An infinite flat honeycomb sheet of HgS, with a cell of 7.9 bohr and model ions

The sheet has two axes of 7.9 bohr at 120°, and each cell holds Hg at (1/3, 2/3, 0) and S at (2/3, 1/3, 0), given as two fractions of those axes and a height z in bohr. The atoms are clamped model ions, with Z = 2, r_c = 1 for Hg, and Z = 6, r_c = 0.8 for S. They repel as point charges, and attract an electron by −Z[erf(2r/r_c + 2) + erf(2r/r_c − 2)]/2r. Electrons, N = 8 per cell, move in all of three-dimensional space with kinetic energy p²/2 and repulsion 1/r (atomic units). Bound the ground-state energy per cell, e, in the limit of large periodic supercells.

Bounds are rounded outwards (lower ones down, upper ones up). Gaps and percentages come from the printed numbers.

From below. Replace the repulsion by erf(r/s)/r with s = 1.6, which is smaller and has a positive Fourier transform. Its energy then lies above its tangent at any reference charge (Onsager). Neutralize each ion by Gaussian clouds ∝ exp(−r²/w²), with the charges Hg 2 (w = 2.7); S 6 (w = 1.6). The electrons become independent, and a cloud of charge q adds q erf(r/√(w² + s²))/r to its ion's potential, which makes it short-ranged:

r | 0.5 | 1 | 2 | 3 | 4
Hg | 0.40 | −0.30 | −0.37 | −0.12 | −0.036
S | 1.2 | −1.8 | −0.63 | −0.12 | −0.019

The constants per cell are −N/(s√π) = −2.821 for the electrons' self-energy, −7.874 for the clouds', and 0.543 from the leftover repulsions Σqq′ erfc(d/√(w² + w′² + s²))/d between sites at distance d. They come from these pairs, at unrounded d:

pair | d | number per cell | energy
Hg–S | 4.561 | 3 | 0.530
Hg–Hg | 7.900 | 3 | 0.011
others | – | – | 0.002

Neumann walls can only lower the levels, so cut space at a centred slab of thickness 12. Outside it the potential exceeds −0.0026, so nothing there lies below the Fermi level, −0.170. Each screened ion's potential is negative from the walls on, so adding its mirror images lowers the potential inside and makes it periodic. Those bands are certified with 2441 cosine and plane waves, where a Schur complement for the others costs 0.0028, and on 64 k-points, where concavity in k costs 0.018. With both allowances they sum to at least −2.711, and the occupied ones, with all but the farthest waves' part of that complement, are:

band | parity | near k = 0 | sampled range | electrons | energy
1 | even in z | −0.689 | −0.689 to −0.681 | 2 | −1.367
2 | even in z | −0.201 | −0.286 to −0.201 | 2 | −0.531
3 | even in z | −0.201 | −0.240 to −0.201 | 2 | −0.439
4 | odd in z | −0.192 | −0.192 to −0.170 | 2 | −0.355
The energies total −2.692. Concavity, the farthest waves and rounding take off another 0.019.

From above. Take Bloch orbitals that vanish on the walls (2290 waves, periodic parts frozen around each of 25 k-points). Confining the electric field to the slab can only raise its energy (Thomson), which bounds the electrostatics by an Ewald sum over mirror images, whose cores only repel. The freezing damps exchange at separation r by no more than a factor 1 − (r/18)², and what lies beyond is negative and dropped.

trial state | kinetic | ions and Hartree ≤ | exchange ≤ | e ≤ | time
unpolarized | 3.653 | −11.961 | −2.267 | −10.57 | 17 s

The lower bound depends on the clouds as follows, each with its own s. The sums list the three constants in the order above, and gaps are relative to the trial state's exchange energy.

clouds | s | constants + bands | e ≥ | gap to −10.57, over 2.267 | time
points (w = 0) | 2.3 | −1.962 − 9.812 + 0.040 − 2.360 | −14.10 | 156% | 9 s
Hg 2 (w = 2.7); S 6 (w = 1.6) | 1.6 | −2.821 − 7.874 + 0.543 − 2.711 | −12.87 | 101% | 9 s

At fixed clouds, s trades two losses, measured here in the best trial state: the dropped repulsion erfc(r/s)/r, mirror images included, and the energy of the density's fluctuations about its mean.

s | dropped repulsion | fluctuations | constants + bands | e ≥
0.72 | 0.208 | 4.18 | −6.269 − 9.134 + 0.363 − 0.604 | −15.65
1.1 | 0.487 | 2.19 | −4.103 − 8.641 + 0.422 − 1.112 | −13.44
1.6 | 1.01 | 1.15 | −2.821 − 7.874 + 0.543 − 2.711 | −12.87
2 | 1.52 | 0.759 | −2.257 − 7.249 + 0.675 − 4.347 | −13.18
2.4 | 2.07 | 0.531 | −1.881 − 6.658 + 0.844 − 6.060 | −13.76

The walls can also be moved in. The spreads are the electrons' uncertified rms z.

slab | potential outside ≥ | e ≥ (Neumann) | spread | e ≤ (Dirichlet) | spread
7 | −0.12 | −12.98 | 1.32 | −10.39 | 1.19
10 | −0.013 | −12.88 | 1.30 | −10.56 | 1.33
12 | −0.0026 | −12.87 | 1.29 | −10.57 | 1.37

So −12.87 ≤ e ≤ −10.57, a gap of 0.288 per electron. Per cell it is 101% of the trial exchange energy and 22% of the upper bound's size. Narrowing the slab to 7 costs 0.11 below and 0.18 above. At s = 1.6 the two losses make up 43.9% and 50.0% of the gap, and the band sum's allowances 0.9%, which leaves 5.2% for the rest.